Sums of squares for the gap of a qutrit chain with a matrix-product ground state

On an infinite chain with the states |0⟩, |1⟩, |2⟩, Ω has amplitudes ⋯A(s₁)A(s₂)⋯, where
A(0) = [[0,1,0], [0,0,1], [0,0,0]]
A(1) = [[0,0,0], [1,0,0], [0,−1,0]]
A(2) = [[1,0,0], [0,−1,0], [0,0,−1]]
In H = Σhᵢ, each h projects 3 adjacent sites on the kernel of their density matrix in Ω. Bound the bulk gap Δ.

All bounds are rounded outwards (lower ones down, upper ones up). The percentage width comes from the printed bounds, as does the percentage after “at least”, which is rounded down.

The entries of A(s₁)A(s₂)A(s₃) give the 3-site states that occur in Ω:
(1,1): |012⟩ − |021⟩ + |201⟩ + |222⟩
(1,2): −|001⟩ + |010⟩ + |022⟩ − |202⟩ + |220⟩
(1,3): −|002⟩ − |020⟩ + |200⟩
(2,1): −|011⟩ + |101⟩ + |122⟩ − |212⟩ + |221⟩
(2,2): |012⟩ + |021⟩ − |102⟩ + |120⟩ + |201⟩ − |210⟩ − |222⟩
(2,3): −|010⟩ + |022⟩ + |100⟩ + |202⟩ + |220⟩
(3,1): −|112⟩ + |121⟩ + |211⟩
(3,2): |101⟩ − |110⟩ − |122⟩ − |212⟩ − |221⟩
(3,3): |102⟩ + |120⟩ + |210⟩ − |222⟩
They span 9 of 27 dimensions. Products of length 2 span all 3×3 matrices and 3 sites have exactly 9 zero-energy states. So on any longer stretch those differ only by their end indices, and Ω is the infinite chain's only one. The range of h, split into the parts P that it does not mix, is the orthogonal complement, spanned by these orthogonal vectors (squared norms in brackets):
P₁: φ₁ = |000⟩ (1)
P₂: φ₂ = |111⟩ (1)
P₃: φ₃ = |010⟩ + |202⟩ (2); φ₄ = |022⟩ − |220⟩ (2); φ₅ = 2|001⟩ + |010⟩ + 2|100⟩ − |202⟩ (10); φ₆ = 2|001⟩ + |022⟩ − 2|100⟩ + |220⟩ (10)
P₄: φ₇ = |002⟩ − |020⟩ (2); φ₈ = |002⟩ + |020⟩ + 2|200⟩ (6)
P₅: φ₉ = |101⟩ + |212⟩ (2); φ₁₀ = |122⟩ − |221⟩ (2); φ₁₁ = 2|011⟩ + |101⟩ + 2|110⟩ − |212⟩ (10); φ₁₂ = 2|011⟩ − 2|110⟩ + |122⟩ + |221⟩ (10)
P₆: φ₁₃ = |012⟩ − |201⟩ (2); φ₁₄ = |102⟩ − |210⟩ (2); φ₁₅ = |012⟩ + 2|021⟩ + |102⟩ − 2|120⟩ + |201⟩ + |210⟩ (12); φ₁₆ = |012⟩ − 6|021⟩ − |102⟩ − 6|120⟩ + |201⟩ − |210⟩ − 8|222⟩ (140)
P₇: φ₁₇ = |112⟩ + |121⟩ (2); φ₁₈ = |112⟩ − |121⟩ + 2|211⟩ (6)

The transfer map E(X) = ΣA(s)XA(s)ᵀ is [[1,1,0], [1,1,1], [0,1,1]] on X₁₁,X₂₂,X₃₃, [[−1,1], [−1,1]] on X₁₂,X₂₃ (likewise transposed) and −1 on X₁₃ (likewise transposed). From (x + 1)²x⁴(x − 1)(x² − 2x − 1) = 0 its top eigenvalue is λ = 1 + √2, with left eigenvector L = diag(1, 1.414, 1) and right R = diag(1, 1.414, 1). The next in modulus is 1, so the correlation length is 1.13.

Upper bound. Superpose, with phases zˣ = e^(ikx), the states in which site x has B in place of A, where B(0) = e₂₁, B(1) = 0, B(2) = −e₃₁ in matrix units eᵢⱼ. A term of H feels only the copies with B under it, and each φ with N ≠ 0 contributes (from unrounded λ, L and R, here and below):
φ | N = ⟨φ|BAA + zABA + z²AAB⟩ | tr(N†LNR)/‖φ‖²
φ₁ | ze₁₂ + e₂₃ | 2.8284
φ₃ | −ze₂₁ + e₃₂ | 1.4142
φ₄ | (1−z)e₂₁ + (1−z)e₃₂ | 2.8284 − 2.8284 cos k
φ₅ | (2+z)e₂₁ + (−1−2z)e₃₂ | 1.4142 + 1.1314 cos k
φ₆ | (3−z)e₂₁ + (−1+3z)e₃₂ | 2.8284 − 1.6971 cos k
φ₇ | ze₁₁ + (−2+z)e₂₂ | 5.5000 − 4.0000 cos k
φ₈ | ze₁₁ − 3ze₂₂ − 2e₃₃ | 3.8333
φ₁₃ | e₃₁ | 0.50000
φ₁₄ | −ze₃₁ | 0.50000
φ₁₅ | (−1−z)e₃₁ | 0.16667 + 0.16667 cos k
φ₁₆ | (7−7z)e₃₁ | 0.70000 − 0.70000 cos k
The sum 22.514 − 7.9274 cos k, over λ³tr(LR) = 56.284, is the energy per site: 0.54085 at k = π. Copies 0,1,2,3 sites apart overlap by 0.250, −0.104, 0.0429, −0.0178, and the Fourier sum of all overlaps is the squared norm per site, 0.60355. So Δ ≤ 0.897. The single mode Σₓe^(ikx)(Oₓ − ⟨O⟩)Ω with O = |0⟩⟨1| and k = π gives 1.33. Optimizing B on 1, 2, 3, 4 sites (18, 54, 162, 486 parameters, 1 s) gives Δ ≤ 0.896, 0.894, 0.890, 0.890 at k = 0.

A short certificate, checked exactly, is M = 0.5{h₁,h₂} + 0.5{h₂,h₃} + {h₁,h₃} + ΣᵢΣ_P aᵢ(P) Pᵢ ≥ 0, where h = ΣP:
P | a₁, a₂, a₃ | 1 − Σa
P₁, P₂ | 0.2, 0, 0.22 | 0.58
P₃ | 0.2, −0.1, 0.32 | 0.58
P₄, P₇ | 0.2, 0.15, 0.07 | 0.58
P₅ | 0.2, −0.08, 0.3 | 0.58
P₆ | 0.2, 0.1, 0.12 | 0.58
The anticommutators have total weight 1 at each distance up to 2, as in H², and farther terms commute and have products ≥ 0. So the translates of M add up to at most H² − 0.58H, and Δ ≥ 0.58.

Lower bounds. Let εₘ be the least nonzero level of m consecutive terms with open ends. Terms more than 2 apart commute, so their products are ≥ 0, and ‖h‖ ≤ 1. Squaring the block and adding its translates, as Knabe did, then gives Δ ≥ (mεₘ − 2²)/(m − 2). More flexibly, a semidefinite program makes Σᵢⱼhᵢhⱼ/(m − |i − j|) − γΣhᵢ/m + Y⊗1 − 1⊗Y ≥ 0 on the block, where Y acts on the excited states of m − 1 terms, within each class of strings that they connect. Over all translates Y cancels and only distant products are missing, so H² ≥ γH and Δ ≥ γ.
m | largest matrix | εₘ ≥ | Knabe | unknowns in Y | γ | seconds
3 | 51 | 0.8201 | none | 458 | 0.793 | 0.1
4 | 141 | 0.8110 | none | 4210 | 0.854 | 12
5 | 393 | 0.8155 | 0.0258 | – | not run | 0.2

What mattered at m = 3. Each version of that inequality is limited by a worst block state (uncertified), whose products at distance 0, 1, … add up to about the best γ, in units of its energy. With Y = 0 it has 43, 14, 43% of its energy on successive terms, whereas Y forces equal shares.
version | % of its energy in the leading parts of h | products by distance | γ
Y = 0 | P₆: 34.8, P₃: 26.5, P₅: 26.5, P₄: 6.1, the rest: 6.1 | 1.000, 0.008, −0.521 | 0.486
full | P₃: 25, P₅: 25, P₆: 21, P₄: 13, the rest: 16 | 1.000, 0.376, −0.583 | 0.793
The best trial state puts <0.1, <0.1, 24.7, 3.7, 24.7, 43.2, 3.7% of its energy in P₁, P₂, P₃, P₄, P₅, P₆, P₇.

So 0.854 ≤ Δ ≤ 0.890, a width of 4.0% of the upper bound. The level ε₅ ≤ 0.8156, with 32.8, 9.7, 15.0, 9.7, 32.8% of its energy on successive terms, lies at least 4.4% below Δ: the ends put it inside the bulk gap. A ring of 9 sites has gap 0.882 (uncertified).